Density-matrix conditions for a nine-site piece of the triangular lattice in the extended Hubbard model

The sites, with one orbital each, lie on a triangular grid:

 1   2   3   4
   5       6
     7   8
       9

The 12 nearest-neighbour bonds are 1–2–3–4, 7–8–9, 1–5, 2–5, 3–6, 4–6, 5–7, 6–8 and 7–9. The Hamiltonian is H = −t Σ hᵢⱼ + U Σ nᵢ↑nᵢ↓ + V Σ (nᵢ − 1)(nⱼ − 1), where hᵢⱼ = Σσ (c†ᵢσ cⱼσ + h.c.) hops along a bond. Here t = 1, U = 8 and V = 3 on the bonds, so energies are in units of t.

We bound E₀, the lowest energy of this finite lattice model with nine electrons and any spin, by minimizing ⟨H⟩ under conditions that every two-electron density matrix obeys. The dual solutions are verified in interval arithmetic.

Bounds are rounded outwards (lower ones down, upper ones up, after a tiny safety margin that can shift even round values). Gaps, gains and their percentages come from the printed numbers.

The one-electron levels are −2.732, −1.879 (twice), 0.347 (twice), 0.732, 1.532 (twice) and 2, so nine free electrons leave an open shell, with three in the two orbitals at 0.347. The best determinant found gives E₀ ≤ −3.494 and a Lanczos vector of spin 1/2 over 15,876 determinants gives E₀ ≤ −4.583, a correlation energy of 1.089.

Averaged over spin rotations and the six permutations of the sites that preserve H, the one- and two-electron density matrices have 324 distinct entries, which fix ⟨H⟩ and are tied by ⟨Σnᵢ⟩ = 9 and ⟨c†c(Σnᵢ − 9)⟩ = 0. Condition D asks for ⟨A†A⟩ ≥ 0 for every combination A of products cc, which gives blocks of 45 singlet and 36 triplet pairs. Alone, it lets all 36 electron pairs take the ground state of two electrons with the one-body terms divided by 8, after the products of charges are expanded. That energy is at least −2.7065 for a singlet and −2.6550 for a triplet, so E₀ ≥ 36 + 36×(−2.7065) = −61.4340. This puts 4.96 electrons in one orbital.

Q does the same for c†c†, and G for c†c less a constant, with 81 charge and 81 spin operators. T1 and T2 ask for ⟨A†A + AA†⟩ ≥ 0 with A made of ccc or of c†cc, in which three-electron terms cancel; T2 has 729 spin-½ and 324 spin-3/2 operators. Symmetry splits the blocks further.

conditions | largest block | seconds | E₀ ≥ | gap/correlation energy
DQ | 25 | 0.1 | −36.001 | 2885%
DG | 41 | 0.4 | −5.611 | 94%
DQG | 41 | 0.5 | −5.513 | 85%
DQG + T1 | 120 | 2.1 | −5.102 | 48%
DQG + T2 terms within a bond | 41 | 0.5 | −5.478 | 82%
DQG + T2 terms on any two sites | 113 | 1 | −5.313 | 67%
DQG + T1 + T2 | 365 | 45 | −4.926 | 31%
DQG at Sᶻ = ½, without the spin average | 81 | 4.6 | −5.423 | 77%

The optima found violate the missing conditions by these lowest eigenvalues, for A with a unit vector of coefficients over distinct products of spin orbitals.

optimum | Q (singlet, triplet) | G (charge, spin) | T1 (spin ½, 3/2) | T2 (spin ½, 3/2)
D | −2.5, −2.5 | −11, −17 | −3.4, −3.4 | −17, −17
DQ | imposed | −1.7, −1.6 | −0.50, −0.50 | −1.7, −1.6
DG | −0.053, −0.025 | imposed | −0.090, −0.056 | −0.14, −0.083
DQG | imposed | imposed | −0.076, −0.051 | −0.13, −0.079
DQG + T1 | imposed | imposed | imposed | −0.038, −0.034

A most violated T2 operator at the DQG optimum has 2%, 31% and 67% of its weight on one, two and three sites. Of the 0.587 that T1 and T2 gain together, T1 alone brings 70% and T2 within bonds 6%. Taking one block out of DQG lowers its unrounded bound by 30.488 for G's charge block, 0.417 for G's spin block, 0.131 for D's singlets, 0.094 for Q's singlets, 0.007 for D's triplets and 0.001 for Q's triplets. Some of the uncertified optimal moments compare with the symmetry-averaged trial state's as follows.

moment | DQ | DQG | all five | trial state
⟨n₁⟩ | 1.000 | 1.001 | 0.991 | 0.986
⟨n₂⟩ | 1.000 | 1.000 | 1.004 | 1.007
⟨n₁↑n₁↓⟩ | 0.000 | 0.060 | 0.058 | 0.054
⟨n₂↑n₂↓⟩ | 0.000 | 0.087 | 0.095 | 0.090
⟨h₁₂⟩ | 0.000 | 0.740 | 0.720 | 0.689
⟨h₂₃⟩ | 0.000 | 0.891 | 0.923 | 0.919
⟨h₂₅⟩ | 0.000 | 0.574 | 0.466 | 0.401
⟨S₁·S₂⟩ | 0.000 | −0.267 | −0.253 | −0.244
⟨S₂·S₃⟩ | 0.000 | −0.362 | −0.379 | −0.396
⟨S₂·S₅⟩ | 0.000 | −0.118 | −0.061 | −0.036
natural occupation 4 | 1.000 | 1.088 | 1.082 | 1.075
natural occupation 5 | 1.000 | 1.088 | 1.082 | 1.075
natural occupation 6 | 1.000 | 0.631 | 0.650 | 0.685

As the electron number N varies, the first three rungs give these lower bounds.

N | best determinant | trial spin | E₀ ≤ | DQ | DG | DQG | last gap/correlation energy
5 | −4.007 | 1/2 | −5.243 | −12.311 | −6.241 | −6.118 | 71%
6 | −7.111 | 0 | −9.072 | −19.425 | −9.393 | −9.392 | 16%
7 | −6.815 | 1/2 | −8.497 | −25.025 | −9.762 | −9.747 | 74%
8 | −5.506 | 1 | −7.002 | −30.542 | −8.569 | −8.535 | 102%
9 | −3.494 | 1/2 | −4.583 | −36.001 | −5.611 | −5.513 | 85%
10 | 2.654 | 0 | 1.520 | −23.001 | −0.592 | −0.066 | 140%
11 | 9.819 | 1/2 | 8.731 | −9.706 | 6.376 | 7.516 | 112%